Handy–Bessis bounds for the well x⁸ − 0.25x⁵ + 4x⁴

A particle on the whole line has H = ½p² + V, with V = x⁸ − 0.25x⁵ + 4x⁴ and ħ = m = 1. Bound the lowest level, E₀.

Bounds, including derived ones, are rounded outwards (lower ones down, upper ones up). Widths come from the printed numbers.

The lowest state has no node, so μₜ = ∫xᵗψ dx are the moments of a positive measure. For a test function h, (H − E)h = R with
  R = −0.5h″ + (x⁸ − 0.25x⁵ + 4x⁴ − E)h.
At E = E₀, ∫Rψ dx = 0. Taking h = xᵗ gives
  μₜ₊₈ − 0.25μₜ₊₅ + 4μₜ₊₄ − Eμₜ − 0.5t(t − 1)μₜ₋₂ = 0
With μ₀ = 1, in terms of E, μ₁, μ₂, μ₃, μ₄, μ₅, μ₆ and μ₇,
  μ₈ = E − 4μ₄ + 0.25μ₅
  μ₉ = Eμ₁ − 4μ₅ + 0.25μ₆
  μ₁₀ = 1 + Eμ₂ − 4μ₆ + 0.25μ₇
  μ₁₁ = (4E + 48μ₁ + 16Eμ₃ − 16μ₄ + μ₅ − 64μ₇)/16

Their Hankel matrix must be positive. For instance,
  μ₆μ₈ − μ₇² = Eμ₆ − 4μ₄μ₆ + 0.25μ₅μ₆ − μ₇² ≥ 0
  μ₈μ₁₀ − μ₉² = (16E + 16E²μ₂ − 64μ₄ + 4μ₅ − 64Eμ₆ + 4Eμ₇ − 16E²μ₁² + 128Eμ₁μ₅ − 8Eμ₁μ₆ − 64Eμ₂μ₄ + 4Eμ₂μ₅ + 256μ₄μ₆ − 16μ₄μ₇ − 256μ₅² + 16μ₅μ₆ + μ₅μ₇ − μ₆²)/16 ≥ 0
Where that fails, some h has R > 0, which the integral above forbids at E₀. At E = 0.94,
  h = x⁴ − 3.4x² + 3.4
  h″ = 12x² − 6.8
  R = x¹² − 3.4x¹⁰ − 0.25x⁹ + 7.4x⁸ + 0.85x⁷ − 13.6x⁶ − 0.85x⁵ + 12.66x⁴ − 2.804x² + 0.204
R is positive, with minimum 0.019 at x ≈ 0.381. As h > 0 too, the local energy E + R/h exceeds E, and E₀ > 0.94 (Barta).
At E = 1.3,
  h = x⁶ − 7x⁴ + 17x² − 13.3
  h″ = 30x⁴ − 84x² + 34
  R = x¹⁴ − 7x¹² − 0.25x¹¹ + 21x¹⁰ + 1.75x⁹ − 41.3x⁸ − 4.25x⁷ + 66.7x⁶ + 3.325x⁵ − 59.1x⁴ + 19.9x² + 0.29
R is positive, with minimum 0.29 at x = 0. Here h changes sign at x ≈ ±1.25. Kept only where h < 0, so that hR < 0, the test function is a trial state of energy below E, so E₀ < 1.3.
The table has the best bounds found as more moments are used, each with an exactly checked h. Diagonalization guides the search for E. The interval's width is relative to the first excitation energy, E₁ − E₀ ≈ 2.94.

moments up to | matrix size | E₀ | width | seconds
x⁸ | 5 | ≥ −0.1 | — | 0.02
x¹⁰ | 6 | ≥ −0.1 | — | 0.02
x¹² | 7 | ≥ 0.99 | — | 0.03
x¹⁴ | 8 | [0.99, 1.24] | 0.085 | 0.04
x¹⁶ | 9 | [0.99, 1.17] | 0.061 | 0.05
x²⁰ | 11 | [1.103, 1.1131] | 0.0034 | 0.07
x²⁴ | 13 | [1.11148, 1.11209] | 2.1×10⁻⁴ | 0.1
x²⁸ | 15 | [1.111816, 1.11192] | 3.5×10⁻⁵ | 0.2
x³² | 17 | [1.1118598, 1.111877] | 5.9×10⁻⁶ | 0.2
x⁴⁰ | 21 | [1.11186113, 1.11186134] | 7.1×10⁻⁸ | 0.4

Any positive factor may multiply both the measure and the test function, which changes the recursion. With moments up to x¹⁴, and factors scaled to the diagonalized state's size:

factor | E₀ | width
exp(−0.6x²) | [1.066, 1.34] | 0.093
exp(−1.5x²) | [1.04, 1.144] | 0.035
exp(−4x²) | [0.91, 1.48] | 0.19
exp(−0.7x⁴) | [0.89, 1.19] | 0.10
exp(−2x⁴) | ≤ 1.39 | —
exp(−4x⁴) | ≤ 1.7 | —

With the factor exp(−1.5x²),
  R = −0.5h″ + 3xh′ + (x⁸ − 0.25x⁵ + 4x⁴ − 4.5x² + 1.5 − E)h
  μₜ₊₈ − 0.25μₜ₊₅ + 4μₜ₊₄ − 4.5μₜ₊₂ + [1.5(2t + 1) − E]μₜ − 0.5t(t − 1)μₜ₋₂ = 0
At E = 1.106,
  h = x⁸ − 0.1x⁷ − 2.14x⁶ + 0.1x⁵ − 4x⁴ + 0.25x³ + 4.9x² + 0.21x + 12.53
  h′ = 8x⁷ − 0.7x⁶ − 12.84x⁵ + 0.5x⁴ − 16x³ + 0.75x² + 9.8x + 0.21
  h″ = 56x⁶ − 4.2x⁵ − 64.2x⁴ + 2x³ − 48x² + 1.5x + 9.8
  R = x¹⁶ − 0.1x¹⁵ − 2.14x¹⁴ − 0.15x¹³ + 0.025x¹² + 0.385x¹¹ − 8.185x¹⁰ + 2.06x⁹ + 30.4915x⁸ − 2.8144x⁷ − 29.81566x⁶ + 0.2219x⁵ + 10.594x⁴ + 0.4035x³ − 1.0544x² − 0.03726x + 0.03682
R is positive, with minimum 0.0025 at x ≈ 0.246. Also h > 0, so E₀ > 1.106.
At E = 1.17,
  h = x⁴ − 0.04x³ − 0.8x² − 0.03x − 2.2
  h′ = 4x³ − 0.12x² − 1.6x − 0.03
  h″ = 12x² − 0.24x − 1.6
  R = x¹² − 0.04x¹¹ − 0.8x¹⁰ − 0.28x⁹ + 1.81x⁸ + 0.04x⁷ − 7.6925x⁶ + 0.61x⁵ + 7.13x⁴ − 0.2382x³ − 1.164x² + 0.0201x + 0.074
R is positive, with minimum 0.020 at x ≈ −0.305. Here h changes sign at x ≈ −1.37 and 1.41, so E₀ < 1.17.

moments up to | E₀ with this factor | width | seconds
x⁸ | ≥ 0.2 | — | 0.02
x¹⁰ | [0.86, 2.0] | 0.39 | 0.02
x¹² | [0.86, 1.156] | 0.10 | 0.02
x¹⁴ | [1.04, 1.144] | 0.035 | 0.03
x¹⁶ | [1.1076, 1.144] | 0.012 | 0.04
x²⁰ | [1.1087, 1.11236] | 0.0012 | 0.07
x²⁴ | [1.11180, 1.11224] | 1.5×10⁻⁴ | 0.09
x²⁸ | [1.111816, 1.111867] | 1.7×10⁻⁵ | 0.1
x³² | [1.1118604, 1.111867] | 2.2×10⁻⁶ | 0.2
x⁴⁰ | [1.11186115, 1.11186125] | 3.4×10⁻⁸ | 0.4

E₀ is concave in the coefficient of x⁴ in V, with slope ⟨x⁴⟩. The same method gives E₀ ≥ 1.0732916 at 3.5 and E₀ ≥ 1.1482548 at 4.5. The chords to E₀ ≤ 1.11186125 at 4 put ⟨x⁴⟩ in [0.0727, 0.0772], and diagonalization gives 0.0749.

Perturbation theory about the oscillator 4.5x², whose lowest state is exp(−1.5x²), multiplies that state by 1 + h₁ + h₂ + …, with
  h₁ = (40x + 725x² + 40x³ − 895x⁴ + 36x⁵ − 140x⁶ − 90x⁸)/2160
Its partial sums, of the terms as rounded, compare with the best bounds on E₀ as follows.

order | energy term | sum | (sum − nearer bound)/(E₁ − E₀)
0 and 1 | 503/432 ≈ 1.1644 | 1.1644 | 0.018
2 | ≈ −0.1894 | 0.9750 | −0.047
3 | ≈ 1.2597 | 2.2347 | 0.38
4 | ≈ −20.5142 | −18.2795 | −6.6
5 | ≈ 668.9855 | 650.7060 | 220

Let E* be the lowest level for V = x⁸ − 0.125x⁵ + 4x⁴. With test functions exp(−1.5x²) h,
  R = −0.5h″ + 3xh′ + (x⁸ − 0.125x⁵ + 4x⁴ − 4.5x² + 1.5 − E)h
  μₜ₊₈ − 0.125μₜ₊₅ + 4μₜ₊₄ − 4.5μₜ₊₂ + [1.5(2t + 1) − E]μₜ − 0.5t(t − 1)μₜ₋₂ = 0
  μ₈ = −1.5 + E + 4.5μ₂ − 4μ₄ + 0.125μ₅
  μ₉ = −4.5μ₁ + Eμ₁ + 4.5μ₃ − 4μ₅ + 0.125μ₆
  μ₁₀ = 1 − 7.5μ₂ + Eμ₂ + 4.5μ₄ − 4μ₆ + 0.125μ₇
At E = 1,
  h = x⁶ − 7x⁴ + 10x² + 21
  h′ = 6x⁵ − 28x³ + 20x
  h″ = 30x⁴ − 84x² + 20
  R = x¹⁴ − 7x¹² − 0.125x¹¹ + 14x¹⁰ + 0.875x⁹ − 11.5x⁸ − 1.25x⁷ + 90x⁶ − 2.625x⁵ − 63.5x⁴ + 12.5x² + 0.5
R is positive, with minimum 0.50 at x = 0. Also h > 0, so E* > 1.
At E = 1.17,
  h = x⁴ − 0.8x² − 2.1
  h′ = 4x³ − 1.6x
  h″ = 12x² − 1.6
  R = x¹² − 0.8x¹⁰ − 0.125x⁹ + 1.9x⁸ + 0.1x⁷ − 7.7x⁶ + 0.2625x⁵ + 7.53x⁴ − 1.614x² + 0.107
R is positive, with minimum 0.0061 at x ≈ −0.370. Here h changes sign at x ≈ ±1.38, so E* < 1.17.
Moments up to x⁴⁰ put E* in [1.11216918, 1.11216928], and E* − E₀ in [0.00030793, 0.00030813].